Building the Kantorovich potential of five electrons on 10 sites of a face-centred cubic lattice

A finite lattice model has five electrons, at most one per site. With coordinates in units of 1/√2, the sites are A (1,1,0), B (0,1,1), C (2,1,1), D (1,2,1), E (2,3,1), F (0,0,2), G (1,1,2), H (0,2,2), J (2,2,2), K (1,3,2). The softened Coulomb pair energy 120/√(r² + 2) is rounded to w = 69, 60, 54, 49, 45, 40 at squared distances r² = 1, 2, 3, 4, 5, 7. The mean occupations are ρ = A 0.7, B 0.5, C 0.2, D 0.2, E 0.7, F 0.4, G 0.3, H 0.4, J 0.8, K 0.8. A plan is a mixture of configurations (lists of occupied sites) with these means, and V is the least mean repulsion of any plan. No quantum state with these occupations has less.

The pair energies are
   B  C  D  E  F  G  H  J  K
A 69 69 69 54 54 60 54 54 49
B    60 69 49 69 69 69 54 54
C       69 60 54 69 54 69 54
D          69 54 69 69 69 69
E             40 54 54 69 69
F                69 60 49 45
G                   69 69 60
H                      60 69
J                         69

Given any potential u on the sites, call a configuration's repulsion minus its sum of u its net energy. If c is the lowest of the 252 net energies, averaging gives V ≥ c + Σ u_i ρ_i. Start from the Fermi–Amaldi potential, 4/5 of Σ_{j≠i} w_ij ρ_j, rounded: u = A 195, B 217, C 237, D 260, E 202, F 193, G 240, H 226, J 208, K 202. The lowest is CDEFH, with c = 583 − 237 − 260 − 202 − 193 − 226 = −535, so V ≥ −535 + 1053.4 = 518.4.

If every lowest configuration has at most k electrons in a set S, but ρ(S) > k, raising u on S by δ gains δ(ρ(S) − k), until a fuller configuration ties. Each step scans many sets for an S with a large gain. It lists the configurations that are lowest, then one that ties with them soonest and its present net energy.
1. S = AEJK has ρ = 3 but gets 1 from CDEFH. CDEFK has 2 there, at 583 − 237 − 260 − 202 − 193 − 202 = −511, so δ = 24. Now u = (219, 217, 237, 260, 226, 193, 240, 226, 232, 226), c = −559, V ≥ 566.4.
2. S = BJK has ρ = 2.1 but gets at most 1 from CDEFH, CDEFK. ADFJK has 2 there, at 581 − 219 − 260 − 193 − 232 − 226 = −549, so δ = 10. Now u = (219, 227, 237, 260, 226, 193, 240, 226, 242, 236), c = −569, V ≥ 577.4.
3. S = ABGHJ has ρ = 2.7 but gets at most 2 from ADFJK, CDEFK. ABGJK has 4 there, at 607 − 219 − 227 − 240 − 242 − 236 = −557, so δ = 12/2 = 6. Now u = (225, 233, 237, 260, 226, 193, 246, 232, 248, 236), c = −581, V ≥ 581.6.
4. S = BEFHJK has ρ = 3.6 but gets 3 from ABGJK, ADFJK. ABEHJ has 4 there, at 586 − 225 − 233 − 226 − 232 − 248 = −578, so δ = 3. Now u = (225, 236, 237, 260, 229, 196, 246, 235, 251, 239), c = −590, V ≥ 583.4.
5. S = HK has ρ = 1.2 but gets 1 from ABEHJ, ABEJK, ABGJK, ADFJK, BCEHJ. ACHJK has 2 there, at 601 − 225 − 237 − 235 − 251 − 239 = −586, so δ = 4. Now u = (225, 236, 237, 260, 229, 196, 246, 239, 251, 243), c = −594, V ≥ 584.2.
6. S = EFHK has ρ = 2.3 but gets at most 2 from ABEHJ, ABEJK, ABGJK, ACHJK, ADFJK, BCEHJ, BCHJK. AEFHJ has 3 there, at 548 − 225 − 229 − 196 − 239 − 251 = −592, so δ = 2. Now u = (225, 236, 237, 260, 231, 198, 246, 241, 251, 245), c = −598, V ≥ 584.8.
7. S = BDEFGHJK has ρ = 4.1 but gets at most 4 from ABEHJ, ABEJK, ACHJK, ADFJK, AEFHJ, AEFJK, BCEHJ, BCEHK, BCHJK. BEFJK has 5 there, at 567 − 236 − 231 − 198 − 251 − 245 = −594, so δ = 4. Now u = (225, 240, 237, 264, 235, 202, 250, 245, 255, 249), c = −614, V ≥ 585.2.
8. S = G has ρ = 0.3 but gets none from ABEHJ, ABEJK, ADFJK, AEFHJ, AEFJK, BCEHJ, BCEHK, BCHJK, BEFJK. AEGHJ has 1 there, at 597 − 225 − 235 − 250 − 245 − 255 = −613, so δ = 1. Now u = (225, 240, 237, 264, 235, 202, 251, 245, 255, 249), c = −614, V ≥ 585.5.
9. S = ABFGHK has ρ = 3.1 but gets at most 3 from ABEHJ, ABEJK, ADFJK, AEFHJ, AEFJK, AEGHJ, BCEGK, BCEHJ, BCEHK, BCHJK, BEFJK, BEGJK. ABEGK has 4 there, at 587 − 225 − 240 − 235 − 251 − 249 = −613, so δ = 1. Now u = (226, 241, 237, 264, 235, 203, 252, 246, 255, 250), c = −617, V ≥ 585.6.

The lowest configurations can now be mixed into ρ, and such a plan attains the bound:
probability | configuration | repulsion | sum of u
0.2 | ABEJK | 69 + 54 + 54 + 49 + 49 + 54 + 54 + 69 + 69 + 69 = 590 | 1207
0.2 | ADFJK | 69 + 54 + 54 + 49 + 54 + 69 + 69 + 49 + 45 + 69 = 581 | 1198
0.1 | AEFHJ | 54 + 54 + 54 + 54 + 40 + 54 + 69 + 60 + 49 + 60 = 548 | 1165
0.1 | AEGHJ | 54 + 60 + 54 + 54 + 54 + 54 + 69 + 69 + 69 + 60 = 597 | 1214
0.1 | AEGHK | 54 + 60 + 54 + 49 + 54 + 54 + 69 + 69 + 60 + 69 = 592 | 1209
0.1 | BCEGK | 60 + 49 + 69 + 54 + 60 + 69 + 54 + 54 + 69 + 60 = 598 | 1215
0.1 | BCHJK | 60 + 69 + 54 + 54 + 54 + 69 + 54 + 60 + 69 + 69 = 612 | 1229
0.1 | BEFJK | 49 + 69 + 54 + 54 + 40 + 69 + 69 + 49 + 45 + 69 = 567 | 1184
Hence V = 0.2·590 + 0.2·581 + 0.1·548 + 0.1·597 + 0.1·592 + 0.1·598 + 0.1·612 + 0.1·567 = 585.6, which is 72.97 below the mean field, Σ_{i<j} w_ij ρ_i ρ_j = 658.57. Relative to that 72.97, the gap was 92% initially, 11% after step 2, 1.9% after step 5, 0.55% after step 7 and 0.14% after step 8.

A state with this density exceeds V by its mean net energy above c. The next configurations are AGHJK (1 above), BCEHJ (1 above), ACHJK (4 above), BEGHJ (4 above), AEFGK (5 above) and AEFHK (5 above), which ties with three others. So any state with this density, quantum or classical, whose repulsion is at most 585.7 has at least 90% of its probability on the 16 lowest ones.